An infinite checkered ladder of BeS, with a cell of 7.9 bohr and model ions

The chain runs along x with period a = 7.9 bohr, and each cell holds Be at (0, 2, 0), (1/2, −2, 0) and S at (0, −2, 0), (1/2, 2, 0), given as (x/a, y, z) with y and z in bohr. The atoms are clamped model ions, with Z = 2, r_c = 1 for Be, and Z = 6, r_c = 0.8 for S. They repel as point charges, and attract an electron by −Z[erf(2r/r_c + 2) + erf(2r/r_c − 2)]/2r. Electrons, N = 16 per cell, move in all of three-dimensional space with kinetic energy p²/2 and repulsion 1/r (atomic units). Bound the ground-state energy per cell, e, in the limit of long periodic supercells. Then do the same for a second geometry (alternating linear chain), with N = 8. That chain runs along x with period a = 7.5 bohr, and each cell holds Be at (0, 0, 0) and S at (1/2, 0, 0), given as (x/a, y, z) with y and z in bohr.

Bounds are rounded outwards (lower ones down, upper ones up). Gaps, percentages and bounds on energy differences come from the printed numbers.

From below. Replace the repulsion by erf(r/s)/r with s = 1.5, which is smaller and has a positive Fourier transform. Its energy then lies above its tangent at any reference charge (Onsager). Neutralize each ion by Gaussian clouds ∝ exp(−r²/w²), with the charges Be 2 (w = 2.4); S 6 (w = 1.6). The electrons become independent, and a cloud of charge q adds q erf(r/√(w² + s²))/r to its ion's potential, which makes it short-ranged:

r | 0.4 | 0.9 | 2 | 3 | 4
Be | 0.57 | −0.092 | −0.32 | −0.089 | −0.023
S | 1.9 | −1.3 | −0.59 | −0.11 | −0.015

The constants per cell are −N/(s√π) = −6.018 for the electrons' self-energy, −16.179 for the clouds', and 1.627 from the leftover repulsions Σqq′ erfc(d/√(w² + w′² + s²))/d between sites at distance d. They come from these pairs, at unrounded d:

pair | d | number per cell | energy
Be–S | 3.950 | 4 | 1.042
Be–S | 4.000 | 2 | 0.491
Be–Be | 5.622 | 2 | 0.046
S–S | 5.622 | 2 | 0.044
Be–Be | 7.900 | 2 | 0.003
others | – | – | 0.001

Neumann walls can only lower the levels, so cut space at a centred tube of cross-section 16 × 12. Outside it the potential exceeds −0.0021, so nothing there lies below the Fermi level, −0.130. Each screened ion's potential is negative from the walls on, so adding its mirror images lowers the potential inside and makes it periodic. Those bands are certified with 4506 cosine and plane waves, where a Schur complement for the others costs 0.016, and on 15 k-points, where concavity in k costs 0.0056. With both allowances they sum to at least −5.207, and the occupied ones, with all but the farthest waves' part of that complement, are:

band | parity | near k = 0 | sampled range | electrons | energy
1 | even in z | −0.705 | −0.705 to −0.672 | 2 | −1.386
2 | even in z | −0.641 | −0.672 to −0.641 | 2 | −1.304
3 | even in z | −0.290 | −0.329 to −0.290 | 2 | −0.630
4 | even in z | −0.244 | −0.323 to −0.244 | 2 | −0.559
5 | odd in z | −0.199 | −0.199 to −0.157 | 2 | −0.368
6 | even in z | −0.198 | −0.198 to −0.152 | 2 | −0.358
7 | even in z | −0.187 | −0.187 to −0.141 | 2 | −0.320
8 | odd in z | −0.130 | −0.157 to −0.130 | 2 | −0.276
The energies total −5.201. Concavity, the farthest waves and rounding take off another 0.006.

From above. Take Bloch orbitals that vanish on the walls (3982 waves, periodic parts frozen around each of 5 k-points). Confining the electric field to the tube can only raise its energy (Thomson), which bounds the electrostatics by an Ewald sum over mirror images, whose cores only repel. The freezing damps exchange at separation r by no more than a factor 1 − (r/21)², and what lies beyond is negative and dropped.

trial state | kinetic | ions and Hartree ≤ | exchange ≤ | e ≤ | time
unpolarized | 7.928 | −24.200 | −4.803 | −21.07 | 4 s

The lower bound depends on the clouds as follows, each with its own s. The sums list the three constants in the order above, and gaps are relative to the trial state's exchange energy.

clouds | s | constants + bands | e ≥ | gap to −21.07, over 4.803 | time
points (w = 0) | 2.2 | −4.103 − 20.516 + 0.200 − 4.096 | −28.52 | 155% | 10 s
Be 2 (w = 2.4); S 6 (w = 1.6) | 1.5 | −6.018 − 16.179 + 1.627 − 5.207 | −25.78 | 98% | 10 s

At fixed clouds, s trades two losses, measured here in the best trial state: the dropped repulsion erfc(r/s)/r, mirror images included, and the energy of the density's fluctuations about its mean.

s | dropped repulsion | fluctuations | constants + bands | e ≥
0.68 | 0.424 | 8.84 | −13.275 − 18.497 + 1.102 − 1.145 | −31.82
1 | 0.927 | 4.92 | −9.027 − 17.696 + 1.255 − 2.003 | −27.48
1.5 | 2.08 | 2.44 | −6.018 − 16.179 + 1.627 − 5.207 | −25.78
1.9 | 3.27 | 1.56 | −4.751 − 14.909 + 2.051 − 8.812 | −26.43
2.2 | 4.26 | 1.17 | −4.103 − 13.987 + 2.449 − 11.728 | −27.37

The walls can also be moved in. The spreads are the electrons' uncertified rms y and z.

tube | potential outside ≥ | e ≥ (Neumann) | spread | e ≤ (Dirichlet) | spread
11 × 7 | −0.18 | −26.09 | some at the floor | −20.63 | 2.30, 1.18
14 × 10 | −0.014 | −25.80 | 2.32, 1.30 | −21.04 | 2.37, 1.30
16 × 12 | −0.0021 | −25.78 | 2.30, 1.28 | −21.07 | 2.39, 1.33

So −25.78 ≤ e ≤ −21.07, a gap of 0.294 per electron. Per cell it is 98% of the trial exchange energy and 22% of the upper bound's size. Narrowing the tube to 11 × 7 costs 0.31 below and 0.44 above, and there the proved floor outside, which is not sharp, limits the Fermi level. At s = 1.5 the two losses make up 44.2% and 51.8% of the gap, and the band sum's allowances 0.5%, which leaves 3.5% for the rest.

The second chain. With s = 1.5 and the clouds Be 1.1 (w = 2.6) + 0.9 (w = 2.7); S 6 (w = 1.6), the pair terms include 0.786 from 2 Be–S at 3.750 and 0.005 from 1 Be–Be at 7.500. In a tube of 12 × 12, the floor outside is −0.0019 and the bands fill to −0.153:

band | parity | near k = 0 | sampled range | electrons | energy
1 | even in y, even in z | −0.673 | −0.673 to −0.664 | 2 | −1.338
2 | even in y, even in z | −0.250 | −0.328 to −0.250 | 2 | −0.585
3 | even in y, odd in z | −0.172 | −0.172 to −0.153 | 2 | −0.326
4 | odd in y, even in z | −0.172 | −0.172 to −0.153 | 2 | −0.326
The energies total −2.575. Concavity, the farthest waves and rounding take off another 0.003.

trial state | kinetic | ions and Hartree ≤ | exchange ≤ | e ≤ | time
unpolarized | 3.834 | −12.023 | −2.363 | −10.55 | 7 s

clouds | s | constants + bands | e ≥ | gap to −10.55, over 2.363 | time
points (w = 0) | 2.3 | −1.962 − 9.812 + 0.135 − 2.540 | −14.18 | 154% | 4 s
Be 2 (w = 2.6); S 6 (w = 1.6) | 1.5 | −3.009 − 8.050 + 0.766 − 2.544 | −12.84 | 97% | 5 s
Be 1.1 (w = 2.6) + 0.9 (w = 2.7); S 6 (w = 1.6) | 1.5 | −3.009 − 8.042 + 0.792 − 2.578 | −12.84 | 97% | 5 s

s | dropped repulsion | fluctuations | constants + bands | e ≥
0.68 | 0.201 | 4.45 | −6.638 − 9.190 + 0.604 − 0.627 | −15.86
1 | 0.436 | 2.48 | −4.514 − 8.793 + 0.660 − 1.053 | −13.70
1.5 | 0.961 | 1.24 | −3.009 − 8.042 + 0.792 − 2.578 | −12.84
1.9 | 1.48 | 0.789 | −2.376 − 7.412 + 0.929 − 4.233 | −13.10
2.2 | 1.90 | 0.588 | −2.052 − 6.956 + 1.050 − 5.544 | −13.51

tube | potential outside ≥ | e ≥ (Neumann) | spread | e ≤ (Dirichlet) | spread
7 × 7 | −0.11 | −13.06 | 1.35, 1.35 | −10.23 | 1.18, 1.18
10 × 10 | −0.0096 | −12.86 | 1.33, 1.33 | −10.53 | 1.31, 1.31
12 × 12 | −0.0019 | −12.84 | 1.30, 1.30 | −10.55 | 1.34, 1.34

So −12.84 ≤ e ≤ −10.55, a gap of 0.286 per electron. Per formula unit (2 in the first cell and 1 in the second), the second energy minus the first lies between −2.31 and 2.34, though the upper bounds alone differ by −0.02.